The Hartree–Fock weight in MgCN, from energy moments

MgCN is linear, in the order Mg–C–N along z. It has Mg–C = 2.09 Å and C–N = 1.17 Å. Ĥ is the Coulomb Hamiltonian of 7 electrons (18 more are frozen) in 9 orbitals: 8σ² 2π⁴ 9σ¹ of Hartree–Fock (ROHF) in cc-pVDZ, and the lowest 5 of the 6 virtual combinations closest to the ANO-RCC-MB space. Its rounded integrals define a finite-basis problem, not the continuum one. Energies are in mEh, with totals counted from E(ROHF) = −291.930 Eh. The spin-averaged Fock levels are 8σ −491 (56% on N), 2π −429 (53% on N), 9σ −141 (98% on Mg), 3π 50 (95% on Mg), 10σ 252 (75% on Mg) and 4π 353 (54% on C). Percentages are uncertified weights of orbitals on atoms and, below, of vectors in excitations i → a of the ROHF determinant (only the largest are listed).

ψ is the lowest of 1524 ²A₁ states (in C₂v), with energy E₀. Bound w = |⟨Φ|ψ⟩|², for the ROHF determinant Φ, from its Lanczos coefficients a_k (diagonal) and b_k, which encode its energy moments, and a sharp floor under the second level. Bounds are rounded outwards. Widths are taken from the printed bounds; other table entries, intermediate steps and diagnostics use unrounded values.

As exceptions, (V/D)², the share of the variance and the share of the slack come from the printed numbers.

The second ²A₁ level (50% 2π → 4π), rounded down, is β = 165. A verified Cholesky factorization of Ĥ − β plus a rank-one term proves that only ψ lies below it (this step needs the whole matrix, and is not timed below). So w is Φ's whole weight below 165. These are the heaviest excitations in ψ, each with the norm V and mean energy D of its part of ĤΦ, and the first-order weight (V/D)² (all uncertified):
excitation | coupling V | energy D | (V/D)² | weight in ψ
2π² → 4π² | 294 | 1300 | 0.051 | 0.050
2π² → 3π 4π | 99 | 1001 | 0.0098 | 0.0094
2π⁴ → 4π⁴ | 0 | – | 0 | 0.0011
2π² → 3π² | 31 | 1010 | 0.00094 | 0.0011
8σ² → 4π² | 37 | 930 | 0.0016 | 0.0011

Their V² make up 97% of the variance, b₁² = 319.13². With a₁ = 0, Cantelli's inequality gives w ≥ 165²/(165² + 319.13²) ≈ 0.210. Next, a₂ = 1274.03, so the Ritz values are 637.015 ∓ √(637.015² + 319.13²) = −75.47 and 1349.50. As E₀ is below the first, averaging (Ĥ − 1349.50)² in Φ gives w ≤ (319.13² + 1349.50²)/1424.97² ≈ 0.948 (Gauss). For the other side, the pivots of the Lanczos matrix minus β start from d₁ = −165, with d₂ = 1274.03 − 165 + 319.13²/165 = 1726.3. Closing the chain with a* = β + b₂²/d₂ = 165 + 392.00²/1726.3 = 254.0 makes β an eigenvalue, with the levels −106.7, 165 and 1469.7 (Gauss–Radau) and the lowest eigenvector (1, −0.3343, 0.3633). No spectrum with these moments has less weight below β (Chebyshev–Markov–Stieltjes), so w ≥ 1/(1 + 0.3343² + 0.3633²) ≈ 0.804.

Repeating this for 10 steps (22 ms to find a_k and b_k), the lowest levels also enclose E₀ (Lehmann, Ritz). The last column uses the uncertified w = 0.93195:
k | a_k | b_k | d_k | a* | E₀ ≥ | E₀ ≤ | w ≥ | w ≤ | width/(1 − w)
1 | 0 | 319 | −165 | −452 | −617.3 | 0 | 0.210 | 1 | 12
2 | 1274 | 392 | 1726 | 254 | −106.7 | −75.4 | 0.804 | 0.948 | 2.1
3 | 1626 | 624 | 1372 | 448 | −84.8 | −80.5 | 0.911 | 0.938 | 0.40
4 | 1692 | 1107 | 1244 | 1151 | −82.9 | −81.3 | 0.923 | 0.935 | 0.18
5 | 2651 | 931 | 1501 | 743 | −82.07 | −81.67 | 0.9295 | 0.9330 | 0.051
6 | 2413 | 1407 | 1670 | 1351 | −81.90 | −81.74 | 0.9310 | 0.9326 | 0.024
7 | 3636 | 2092 | 2285 | 2080 | −81.840 | −81.768 | 0.93157 | 0.93237 | 0.012
8 | 3706 | 1633 | 1626 | 1805 | −81.820 | −81.786 | 0.93179 | 0.93221 | 0.0062
9 | 3467 | 1662 | 1661 | 1827 | −81.812 | −81.796 | 0.93188 | 0.93211 | 0.0034
10 | 3088 | 1373 | 1260 | 1660 | −81.8088 | −81.8019 | 0.93192 | 0.93204 | 0.0018

At k = 3, 78% of the slack is in the lower bound, whose spectrum puts 0.032 at 165. The true second level has 0.00030, and the heaviest excited levels have 0.0057 at 1182 (9.6% 2π² → 4π²), 0.0052 at 1186 (9.2% 2π² → 4π²) and 0.0051 at 1257 (11% 8σ 2π² 9σ → 3π² 4π²), uncertified. Lowering β to 42 or −32 would leave w ≥ 0.857 or 0.612. Knowing E₀ = −81.81 would give Eckart's w ≥ 165/246.81 ≈ 0.668, and Gordon's w ≤ 1/(1 + (81.81/319.13)²) ≈ 0.939, and then [0.914, 0.934] at k = 2, [0.9291, 0.9326] at k = 3 and [0.9309, 0.9322] at k = 4.

Varying C–N, with new orbitals each time:
C–N | b₁ | a₂ | b₂ | β | w ≥ (Cantelli) | w at k = 2 | w later | heaviest excitation
1.00 Å | 311 | 1536 | 389 | 202 | 0.296 | [0.875, 0.964] | [0.9555, 0.9570] at k = 5 | 3.4% 2π² → 4π²
1.17 Å | 319 | 1274 | 392 | 165 | 0.210 | [0.804, 0.948] | [0.9295, 0.9330] at k = 5 | 5.0% 2π² → 4π²
1.40 Å | 334 | 1050 | 413 | 31 | 0.008 | [0.462, 0.922] | [0.8775, 0.8812] at k = 8 | 7.1% 2π² → 4π²
1.60 Å | 355 | 961 | 475 | −63 | none | [0.068, 0.903] | [0.8072, 0.8100] at k = 12 | 7.5% 2π² → 4π²
1.90 Å | 403 | 1044 | 727 | −155 | none | [0, 0.896] | [0.6935, 0.6974] at k = 16 | 11% 2π² → 3π 4π

So w falls at each step from 1.00 Å to 1.90 Å.